CH₃ torsion in methacrolein: the A–E splitting

The CH₃ group of methacrolein (SMILES C=C(C)C=O), with the dihedral C(also bonded to H and H)–C–C–O near 180°, turns about its C–C bond. In cm⁻¹, on 2π-periodic functions,

H = −5.42 d²/dφ² + V, V = 481(1 − cos 3φ)/2 + (1 − cos 6φ)/2.

V was fitted to MP2/def2-TZVP energies along a relaxed scan, and F = 5.42 comes from the reduced moment of inertia; the rounded numbers define H.

H mixes the waves exp(imφ) only within a class of m modulo 3. Let E_A and E_E be the lowest levels for m ≡ 0 and m ≡ 1, and bound δ = E_E − E_A. All claims are about this model, not about experiment.

Bounds, including derived ones, are rounded outwards (lower ones down, upper ones up). Widths, ratios and the difference of two Ritz values come from the printed numbers.

With c = cos 3φ, V = 241.5 − 240.5c − c² ≥ 0. The positive function exp(bc) has local energy Hψ/ψ = V + 48.78(bc − b²(1 − c²)). At b = 1.45 that is 138.9401 − 169.769c + 101.56c², least at c = 0.836, so by Barta's inequality both levels are at least 67.99.

In plane waves the diagonal is 5.42m² + 241, and m is coupled to m ± 3 by −120.25 and to m ± 6 by −0.25. For E_E keep the 5 waves m = −5, −2, 1, 4, 7, whose diagonal entries are 376.5, 262.68, 246.42, 327.72, 506.58. The lowest eigenvector of this block is about (0.234, 0.585, 0.674, 0.372, 0.104), and gives E_E ≤ 75.68.

Since V ≥ 0 and E_E ≤ 75.7, on the omitted waves H − E_E is at least the diagonal matrix 5.42m² − 75.7, which is 271.18 at m = −8, 466.3 at m = 10, 580.12 at m = −11 and 840.28 at m = 13, and larger beyond. Eliminating them (a Schur complement) therefore takes at most Σₘ H_am H_mb/(5.42m² − 75.7) from the block, as a matrix in a and b. The corners lose 120.25²/271.18 + 0.25²/580.12 = 53.323 at m = −5 and 120.25²/466.3 + 0.25²/840.28 = 31.010 at m = 7; the off-diagonal entries beside them lose 0.111 and 0.0645, and the diagonal loses 0.000230 at m = −2 and 0.000134 at m = 4. With 71.73 subtracted from its diagonal, the lowered block has the positive pivots 251.4, 133.3, 66.03, 36.16, 0.48. So E_E ≥ 71.73.

Keeping more waves of least |m| in each class gives:

waves | E_A | E_E | δ | width/final δ | time
1 | ≤ 241.0 | ≤ 246.5 | no bound | – | 3 ms
3 | [17, 94] | [−150, 97] | [−244, 80] | 77000 | 70 ms
5 | [72.69, 75.02] | [71.73, 75.68] | [−3.3, 3.0] | 1500 | 20 ms
7 | [73.633, 73.685] | [73.62, 73.73] | [−0.07, 0.10] | 41 | 30 ms
9 | [73.64637, 73.64692] | [73.6503, 73.6518] | [0.0033, 0.0055] | 0.53 | 50 ms
11 | [73.6464702, 73.6464732] | [73.6506555, 73.6506647] | [0.004182, 0.004195] | 0.0031 | 70 ms
13 | [73.646470615, 73.646470625] | [73.650656832, 73.650656866] | [0.004186207, 0.004186251] | 1.1×10⁻⁵ | 100 ms

With 1 wave the omitted floor, 48.78 at |m| = 3, is not above the rounded upper bound 241, so E_A has no Schur bound. Barta's bound misses E_A by 5.7, or 1400 times δ, and the Schur bound overtakes it with 5 waves. The two levels' brackets separate with 9 waves. The difference of two Ritz values is no bound: with 7 waves it is 0.045. For methacrolein the splitting is 125.49 to 125.51 MHz, 0.000772 of the free rotor's value 5.42 cm⁻¹.

Changing one thing at a time:

change | waves | E_A | δ | lower end/0.004186207
CD₃ (F = 2.79) | 17 | [53.522, 53.523] | [2.563×10⁻⁵, 2.564×10⁻⁵] | 0.00612
CT₃ (F = 1.91) | 19 | [44.526, 44.527] | [6.076×10⁻⁷, 6.078×10⁻⁷] | 0.000145
cos 6φ term dropped | 13 | [73.397, 73.398] | [0.00422410, 0.00422415] | 1.01
coefficient 481 lowered to 410 | 13 | [67.766, 67.767] | [0.009667, 0.009668] | 2.31
coefficient 481 raised to 550 | 13 | [78.955, 78.956] | [0.001948, 0.001949] | 0.465

Without the term in cos 6φ H is Mathieu's operator with q = 481/48.78 ≈ 9.86060. The deep-well formula 292.68·√(2/π)·q^(3/4)·exp(−4√q) gives 0.004558, which is 1.08 times the certified 0.00422410.

Gaps and ratios use the printed bounds unless stated. Intermediate decimals and uncertified values are each rounded from full precision. The final splitting is the row with 13 waves.